Do 5dσ and 5fδ cross in He⁺ beside an antiproton?

An electron in ℝ³ has H = −½Δ − 2/r_A + 1/r_B in atomic units, with A and B fixed R apart. In ξ = (r_A+r_B)/R and η = (r_B−r_A)/R, the level 5dσ has axial angular momentum m = 0, 2 nodes in ξ and 2 nodes in η, and 5fδ has m = 2, one node in ξ and one node in η (the names are those of the united atom). Are their energies E(R) ever equal?

Bounds are rounded outwards (lower ones down, upper ones up). The column "apart by at least" and the percentage come from the printed bounds.

5dσ starts from charge 1's 5d as −1/50 + 0.0003048R². At large R, 5dσ becomes A's n = 5 parabolic state with n₁ = 2, n₂ = 2, at −2/25. There it is about −2/25 + 1/R − 75/R³ − 1084/R⁴.
5fδ starts from charge 1's 5f as −1/50. At large R, 5fδ becomes A's n = 5 parabolic state with n₁ = 1, n₂ = 1, at −2/25. There it is about −2/25 + 1/R − 75/R³ − 996.1/R⁴.
These series put 5fδ lower at small R and 5dσ lower at large R.

With E = −2p²/R², 2r_Ar_B(H−E) is the sum of X = −∂(ξ²−1)∂ + m²/(ξ²−1) + p²(ξ²−1) − Rξ on ξ > 1 and Y = −∂(1−η²)∂ + m²/(1−η²) + p²(1−η²) − 3Rη on |η| < 1. 5fδ pairs X's second eigenvalue α with Y's second β, and 5dσ the third with the third. As α + β grows with p and vanishes at the level, a level is above a trial energy exactly when its α + β > 0 there. On Laguerre and Legendre series, X and Y are diagonal plus a sum of squares. Dropping the squares beyond a cut gives exact floors under α and β, and zeroing the coefficients beyond it gives ceilings.
At R = 13 and p = 1.595, 5fδ has α ≤ −5.22 and β ≤ 5.13, so α + β ≤ −0.09; 5dσ has α ≥ −3.03 and β ≥ 3.05, so α + β ≥ 0.02. So 5fδ < −2(1.595/13)² < 5dσ.
At R = 20 and p = 2.824, 5fδ has α ≥ 2.21 and β ≥ −2.19, so α + β ≥ 0.02; 5dσ has α ≤ 4.13 and β ≤ −4.14, so α + β ≤ −0.01. So 5dσ < −2(2.824/20)² < 5fδ.
Hence they cross between 13 and 20. At 20, cuts at N Laguerre and L Legendre terms give:
N | L | 5dσ | 5fδ | apart by at least | time
4 | 4 | [−0.115, −0.005] | [−0.078, −0.027] | overlap | 10 ms
4 | 6 | [−0.0726, −0.0275] | [−0.0513, −0.0382] | overlap | 10 ms
4 | 8 | [−0.0452, −0.0381] | [−0.0403, −0.0397] | overlap | 10 ms
4 | 10 | [−0.04016, −0.03984] | [−0.03985, −0.03984] | overlap | 10 ms
4 | 12 | [−0.0399025, −0.0398965] | [−0.0398415, −0.0398412] | 0.000055 | 10 ms
5 | 14 | [−0.0398985, −0.0398983] | [−0.0398414, −0.0398413] | 0.0000569 | 10 ms

Bisecting [13, 20], with cuts that enclose each level to 1/30 of their difference before rounding:
R | 5fδ | 5dσ | lower | N, L (each the larger of the two levels')
16 | [−0.0345576, −0.0345575] | [−0.0345556, −0.0345555] | 5fδ | 6, 13
18 | [−0.037285, −0.037282] | [−0.037326, −0.037324] | 5dσ | 5, 12
17 | [−0.035940, −0.035939] | [−0.035965, −0.035964] | 5dσ | 5, 12
16.5 | [−0.035253, −0.035252] | [−0.035267, −0.035265] | 5dσ | 5, 12
16.2 | [−0.0348368, −0.0348366] | [−0.0348412, −0.0348410] | 5dσ | 5, 13
16.1 | [−0.0346973, −0.0346972] | [−0.0346986, −0.0346985] | 5dσ | 6, 13
16.05 | [−0.03462746, −0.03462745] | [−0.03462712, −0.03462710] | 5fδ | 6, 14
A crossing lies in [16.05, 16.1], a range of 0.31%. The product RE falls as R grows, by the virial theorem, so the energy there is between 16.1×(−0.034698)/16.05 ≥ −0.03481 and 16.05×(−0.034627)/16.1 ≤ −0.03451, using long cuts for 5fδ's floor at 16.1 and its ceiling at 16.05.

There, uncertified, 5fδ has kinetic energy 0.05708, ⟨ξ⟩ = 2.13 and ⟨η⟩ = 0.51 in its eigenfunctions of X and Y, and 5dσ has 0.05760, 2.05 and 0.50, so the slopes differ by 0.00052/16.1 ≈ 3.2×10⁻⁵.

An attempt to exclude further crossings beyond 20, from the fall of RE on short stretches, didn't finish within 800 of them.